Conserved strings in an Ising–XXZ model on a triangle with a tail

Each site has a spin ½ with Pauli matrices X, Y, Z, and a string is a product of these. Find the lowest eigenvalue E₀, and the next, of
  (a) H = Z₁Z₂ + 4Z₁Z₃ + 4Z₂Z₃ + 4Z₃Z₄ + 3X₁X₃ + 3Y₁Y₃
  (b) H = −2Z₁Z₂ − Z₁Z₃ − Z₂Z₃ − 2Z₃Z₄ + 3X₂X₃ + 3Y₂Y₃
  (c) H = Z₁Z₂ + 3Z₁Z₃ + 3Z₂Z₃ − Z₃Z₄ + X₁X₃ + Y₁Y₃
  (d) H = Z₁Z₂ + Z₁Z₃ + Z₂Z₃ + Z₃Z₄ + X₃X₄ + Y₃Y₄ + X₁X₂ + Y₁Y₂

Lower bounds are rounded down. Percentages come from the rounded numbers as printed.

(a) A sum Σ aP of mutually anticommuting strings squares to Σ a², so it is at least −√(Σ a²). Splitting the terms into such groups,
  3X₁X₃ + 4Z₂Z₃ ≥ −√(9 + 16) = −5
  3Y₁Y₃ + 4Z₃Z₄ ≥ −√(9 + 16) = −5
  Z₁Z₂ + 4Z₁Z₃ ≥ −5 (term by term)
and E₀ ≥ −15.

The independent strings q₁ = Z₁Z₃ and q₂ = Z₁Z₂Z₃Z₄ commute with each other and with every term, so each can be set to ±1. Since Z₂Z₃ = q₁·Z₁Z₂, Z₃Z₄ = q₂·Z₁Z₂, Y₁Y₃ = −q₁·X₁X₃, Z₁Z₃ = q₁,
  H = 4q₁ + (1 + 4q₁ + 4q₂)Z₁Z₂ + (3 − 3q₁)X₁X₃.
Here Z₁Z₂ and X₁X₃ anticommute. In a sector their sum is traceless, and gives a square root with either sign.

Each row is a sector. Its lowest level is the constant, if any, minus the length of each vector of coefficients.
q₁ q₂ | constant | coefficients of Z₁Z₂, X₁X₃ | lowest level
+ + | 4 | (9, 0) | −5
+ − | 4 | (1, 0) | 3
− + | −4 | (1, 6) | −4 − √37 ≈ −10.083
− − | −4 | (−7, 6) | −4 − √85 ≈ −13.220

Each choice of the q's and of the roots' signs holds two states. So E₀ = −4 − √85 ≈ −13.2195, with two states. The next level is −4 − √37, and the gap is −√37 + √85 ≈ 3.1368. The first bound was 13% too low.

(b) Grouping the terms,
  −2Z₁Z₂ + 3X₂X₃ ≥ −√(4 + 9) = −√13
  3Y₂Y₃ − 2Z₃Z₄ ≥ −√(9 + 4) = −√13
  −Z₁Z₃ − Z₂Z₃ ≥ −2 (term by term)
and E₀ ≥ −2 − 2√13 ≥ −9.2112.

The independent strings q₁ = Z₂Z₃ and q₂ = Z₁Z₂Z₃Z₄ commute with each other and with every term, so each can be set to ±1. Since Z₁Z₃ = q₁·Z₁Z₂, Z₃Z₄ = q₂·Z₁Z₂, Y₂Y₃ = −q₁·X₂X₃, Z₂Z₃ = q₁,
  H = −q₁ + (−2 − q₁ − 2q₂)Z₁Z₂ + (3 − 3q₁)X₂X₃.
Here Z₁Z₂ and X₂X₃ anticommute. In a sector their sum is traceless, and gives a square root with either sign.

q₁ q₂ | constant | coefficients of Z₁Z₂, X₂X₃ | lowest level
+ + | −1 | (−5, 0) | −6
+ − | −1 | (−1, 0) | −2
− + | 1 | (−3, 6) | 1 − 3√5 ≈ −5.708
− − | 1 | (1, 6) | 1 − √37 ≈ −5.083

Each choice of the q's and of the roots' signs holds two states. So E₀ = −6, with two states. The next level is 1 − 3√5, and the gap is 7 − 3√5 ≈ 0.2918. The first bound was 54% too low.

(c) Grouping the terms,
  X₁X₃ + 3Z₂Z₃ ≥ −√(1 + 9) = −√10
  Y₁Y₃ − Z₃Z₄ ≥ −√(1 + 1) = −√2
  Z₁Z₂ + 3Z₁Z₃ ≥ −4 (term by term)
and E₀ ≥ −4 − √2 − √10 ≥ −8.5765.

The independent strings q₁ = Z₁Z₃ and q₂ = Z₁Z₂Z₃Z₄ commute with each other and with every term, so each can be set to ±1. Since Z₂Z₃ = q₁·Z₁Z₂, Z₃Z₄ = q₂·Z₁Z₂, Y₁Y₃ = −q₁·X₁X₃, Z₁Z₃ = q₁,
  H = 3q₁ + (1 + 3q₁ − q₂)Z₁Z₂ + (1 − q₁)X₁X₃.
Here Z₁Z₂ and X₁X₃ anticommute. In a sector their sum is traceless, and gives a square root with either sign.

q₁ q₂ | constant | coefficients of Z₁Z₂, X₁X₃ | lowest level
+ + | 3 | (3, 0) | 0
+ − | 3 | (5, 0) | −2
− + | −3 | (−3, 2) | −3 − √13 ≈ −6.606
− − | −3 | (−1, 2) | −3 − √5 ≈ −5.236

Each choice of the q's and of the roots' signs holds two states. So E₀ = −3 − √13 ≈ −6.6056, with two states. The next level is −3 − √5, and the gap is −√5 + √13 ≈ 1.3695. The first bound was 30% too low.

(d) Grouping the terms,
  Z₁Z₃ + X₃X₄ ≥ −√(1 + 1) = −√2
  Z₂Z₃ + Y₃Y₄ ≥ −√(1 + 1) = −√2
  X₁X₂ + Z₁Z₂ + Y₁Y₂ + Z₃Z₄ ≥ −4 (term by term)
and E₀ ≥ −4 − 2√2 ≥ −6.8285.

The independent strings q₁ = Z₁Z₂, q₂ = Z₃Z₄ and q₃ = X₁X₂X₃X₄ commute with each other and with every term, so each can be set to ±1. Since Z₂Z₃ = q₁·Z₁Z₃, Y₃Y₄ = −q₂·X₃X₄, X₁X₂ = q₃·X₃X₄, Y₁Y₂ = −q₁q₃·X₃X₄, Z₁Z₂ = q₁, Z₃Z₄ = q₂,
  H = q₁ + q₂ + (1 + q₁)Z₁Z₃ + (1 − q₂ + q₃ − q₁q₃)X₃X₄.
Here Z₁Z₃ and X₃X₄ anticommute. In a sector their sum is traceless, and gives a square root with either sign.

q₁ q₂ q₃ | constant | coefficients of Z₁Z₃, X₃X₄ | lowest level
+ + + | 2 | (2, 0) | 0
+ + − | 2 | (2, 0) | 0
+ − + | 0 | (2, 2) | −2√2 ≈ −2.828
+ − − | 0 | (2, 2) | −2√2 ≈ −2.828
− + + | 0 | (0, 2) | −2
− + − | 0 | (0, −2) | −2
− − + | −2 | (0, 4) | −6
− − − | −2 | (0, 0) | −2

Each choice of the q's and of the roots' signs holds one state. So E₀ = −6, with one state. The next level is −2√2, and the gap is 6 − 2√2 ≈ 3.1716. The first bound was 14% too low.